Three lower bounds compared for a hindered plane rotor

(a) A plane rotor has H = −d²/dθ² + V with V = −(1/20) cos θ + (1/20) cos 3θ, on 2π-periodic functions and in units of its rotational constant. E₀ is its lowest energy. Bound E₀ by a solvable potential, by a factorization and by Temple's inequality.
(b) As in (a), with V = −(1/20) cos θ + (1/10) cos 3θ.
(c) As in (a), with V = −(1/20) cos θ + (1/5) cos 3θ.

Bounds are rounded outwards (lower ones down, upper ones up), and energy variances are rounded up. Gaps, percentages and ratios of misses come from the rounded numbers as printed.

(a) The ground state has no node, so work among states even in θ. With c = cos θ ∈ [−1, 1], V = c³/5 − c/5.

Without V, level n is n². Since
  V + 2/25 = c³/5 − c/5 + 2/25 = (c − 3/5)²(c/5 + 11/50) + (1/50)(c − 1/5)² ≥ 0
min–max gives E₀ ≥ −2/25.

For real W(θ), integrating ‖ψ′ + Wψ‖² by parts gives H = A†A + U, with A = d/dθ + W and U = V + W′ − W². As A†A ≥ 0, E₀ ≥ inf U, and a number lies under U if the difference can be written with no negative term. With W = (bc² + a) sin θ, U = b²c⁶ + (2ab − b²)c⁴ + (3b + 1/5)c³ + (a² − 2ab)c² + (a − 2b − 1/5)c − a², and inf U is largest near a = 0.0636 and b = −0.0677. For W = (1/15 − c²/15) sin θ,
  W′ = c/5 − c³/5 and W² = −c⁶/225 + c⁴/75 − c²/75 + 1/225
  U = c⁶/225 − c⁴/75 + c²/75 − 1/225
  U + 1/225 = c⁶/225 − c⁴/75 + c²/75 = (1/300)c²(c² − 2)² + c⁶/900 ≥ 0
so E₀ ≥ −1/225 > −0.00445.

Let E₁ be the next level in this sector. Without V, level n is n². Since
  V + 2/25 = c³/5 − c/5 + 2/25 = (c − 3/5)²(c/5 + 11/50) + (1/50)(c − 1/5)² ≥ 0
min–max gives E₁ ≥ 1 − 2/25 = 23/25 > 7/8. If E₁ ≥ ρ, then (H − E₀)(H − ρ) ≥ 0, so a state of mean energy η < ρ and variance σ² gives Temple's bounds η − σ²/(ρ − η) ≤ E₀ ≤ η.

For ψ = 1 + c/15, Hψ = c⁴/75 + c³/5 − c²/75 − 2c/15. Averaging over the normalized measure, ⟨cⁿ⁺²⟩/⟨cⁿ⟩ = (n + 1)/(n + 2) and odd moments vanish, so ⟨c²⟩ = 1/2, ⟨c⁴⟩ = 3/8, ⟨c⁶⟩ = 5/16 and ⟨c⁸⟩ = 35/128. Then
  ‖ψ‖² = ⟨c²/225 + 2c/15 + 1⟩ = 1/450 + 1 = 451/450
  (ψ, Hψ) = ⟨c⁵/1125 + 2c⁴/75 + 224c³/1125 − c²/45 − 2c/15⟩ = 1/100 − 1/90 = −1/900
  ‖Hψ‖² = ⟨c⁸/5625 + 2c⁷/375 + 223c⁶/5625 − 2c⁵/225 − 299c⁴/5625 + 4c³/1125 + 4c²/225⟩ = 7/144000 + 223/18000 − 299/15000 + 2/225 = 1003/720000
so η = (−1/900)/(451/450) = −1/902 and σ² = (1003/720000)/(451/450) − (1/902)² < 0.00139. Thus E₀ ≥ −1/902 − 0.00139/(7/8 + 1/902) > −0.00270.

So −0.00270 ≤ E₀ ≤ −0.00110, a gap of 2.1% of the zero-point energy (0.0756). Numerically (uncertified) E₀ ≈ −0.001387. On the same scale the lower bounds −0.08000, −0.00445 and −0.00270 miss it by 104%, 4.1% and 1.7%, and the upper by 0.38%. Here Temple's inequality comes 0.003063/0.001313 ≈ 2.3 times closer than the factorization.

(b) With c = cos θ ∈ [−1, 1], V = 2c³/5 − 7c/20.

Without V, level n is n². Since
  V + 7/50 = 2c³/5 − 7c/20 + 7/50 = (c − 7/12)²(2c/5 + 2317/5640) + (21/376)(c − 11/180)² ≥ 0
min–max gives E₀ ≥ −7/50.

With W = (bc² + a) sin θ, U = b²c⁶ + (2ab − b²)c⁴ + (3b + 2/5)c³ + (a² − 2ab)c² + (a − 2b − 7/20)c − a², and inf U is largest near a = 0.0783 and b = −0.134. For W = (1/12 − 2c²/15) sin θ,
  W′ = 7c/20 − 2c³/5 and W² = −4c⁶/225 + c⁴/25 − 7c²/240 + 1/144
  U = 4c⁶/225 − c⁴/25 + 7c²/240 − 1/144
  U + 1/144 = 4c⁶/225 − c⁴/25 + 7c²/240 = (4/225)c²(c² − 9/8)² + c²/150 ≥ 0
so E₀ ≥ −1/144 > −0.0070.

Without V, level n is n². Since
  V + 1/6 = 2c³/5 − 7c/20 + 1/6 = (2/5)(c − 1/2)²(c + 1) + (1/15 − c/20) ≥ 0
min–max gives E₁ ≥ 1 − 1/6 = 5/6.

For ψ = 1, Hψ = 2c³/5 − 7c/20. Averaging over the normalized measure, ⟨cⁿ⁺²⟩/⟨cⁿ⟩ = (n + 1)/(n + 2) and odd moments vanish, so ⟨c²⟩ = 1/2, ⟨c⁴⟩ = 3/8 and ⟨c⁶⟩ = 5/16. Then
  (ψ, Hψ) = ⟨2c³/5 − 7c/20⟩ = 0
  ‖Hψ‖² = ⟨4c⁶/25 − 7c⁴/25 + 49c²/400⟩ = 1/20 − 21/200 + 49/800 = 1/160
so η = 0 and σ² = 1/160. Thus E₀ ≥ −(1/160)/(5/6) = −3/400 = −0.0075.

So −0.0070 ≤ E₀ ≤ 0.0000, a gap of 5.6% of the zero-point energy (0.124). Numerically (uncertified) E₀ ≈ −0.00180. On the same scale the lower bounds −0.1400, −0.0070 and −0.0075 miss it by 111%, 4.2% and 4.6%, and the upper by 1.5%.

(c) With c = cos θ ∈ [−1, 1], V = 4c³/5 − 13c/20.

Without V, level n is n². Since
  V + 1/4 = 4c³/5 − 13c/20 + 1/4 = (4/5)(c − 1/2)²(c + 1) + (1/20)(1 − c) ≥ 0
min–max gives E₀ ≥ −1/4.

With W = (bc² + a) sin θ, U = b²c⁶ + (2ab − b²)c⁴ + (3b + 4/5)c³ + (a² − 2ab)c² + (a − 2b − 13/20)c − a², and inf U is largest near a = 0.107 and b = −0.268. For W = (11/100 − 27c²/100) sin θ,
  W′ = 13c/20 − 81c³/100 and W² = −729c⁶/10000 + 1323c⁴/10000 − 143c²/2000 + 121/10000
  U = 729c⁶/10000 − 1323c⁴/10000 − c³/100 + 143c²/2000 − 121/10000
  U + 1/80 = (729/10000)c²(c² − 5/6)² + c²(1 − c)(27c/2500 + 13/625) + 3c²/40000 + 1/2500 ≥ 0
so E₀ ≥ −1/80 = −0.0125.

Without V, level n is n². Since
  V + 1/4 = 4c³/5 − 13c/20 + 1/4 = (4/5)(c − 1/2)²(c + 1) + (1/20)(1 − c) ≥ 0
min–max gives E₁ ≥ 1 − 1/4 = 3/4.

For ψ = 1, Hψ = 4c³/5 − 13c/20. Averaging over the normalized measure, ⟨cⁿ⁺²⟩/⟨cⁿ⟩ = (n + 1)/(n + 2) and odd moments vanish, so ⟨c²⟩ = 1/2, ⟨c⁴⟩ = 3/8 and ⟨c⁶⟩ = 5/16. Then
  (ψ, Hψ) = ⟨4c³/5 − 13c/20⟩ = 0
  ‖Hψ‖² = ⟨16c⁶/25 − 26c⁴/25 + 169c²/400⟩ = 1/5 − 39/100 + 169/800 = 17/800
so η = 0 and σ² = 17/800. Thus E₀ ≥ −(17/800)/(3/4) = −17/600 > −0.0284.

So −0.0125 ≤ E₀ ≤ 0.0000, a gap of 5.6% of the zero-point energy (0.222). Numerically (uncertified) E₀ ≈ −0.00347. On the same scale the lower bounds −0.2500, −0.0125 and −0.0284 miss it by 111%, 4.1% and 11%, and the upper by 1.6%. Here the factorization comes 0.02493/0.00903 ≈ 2.8 times closer than Temple's inequality.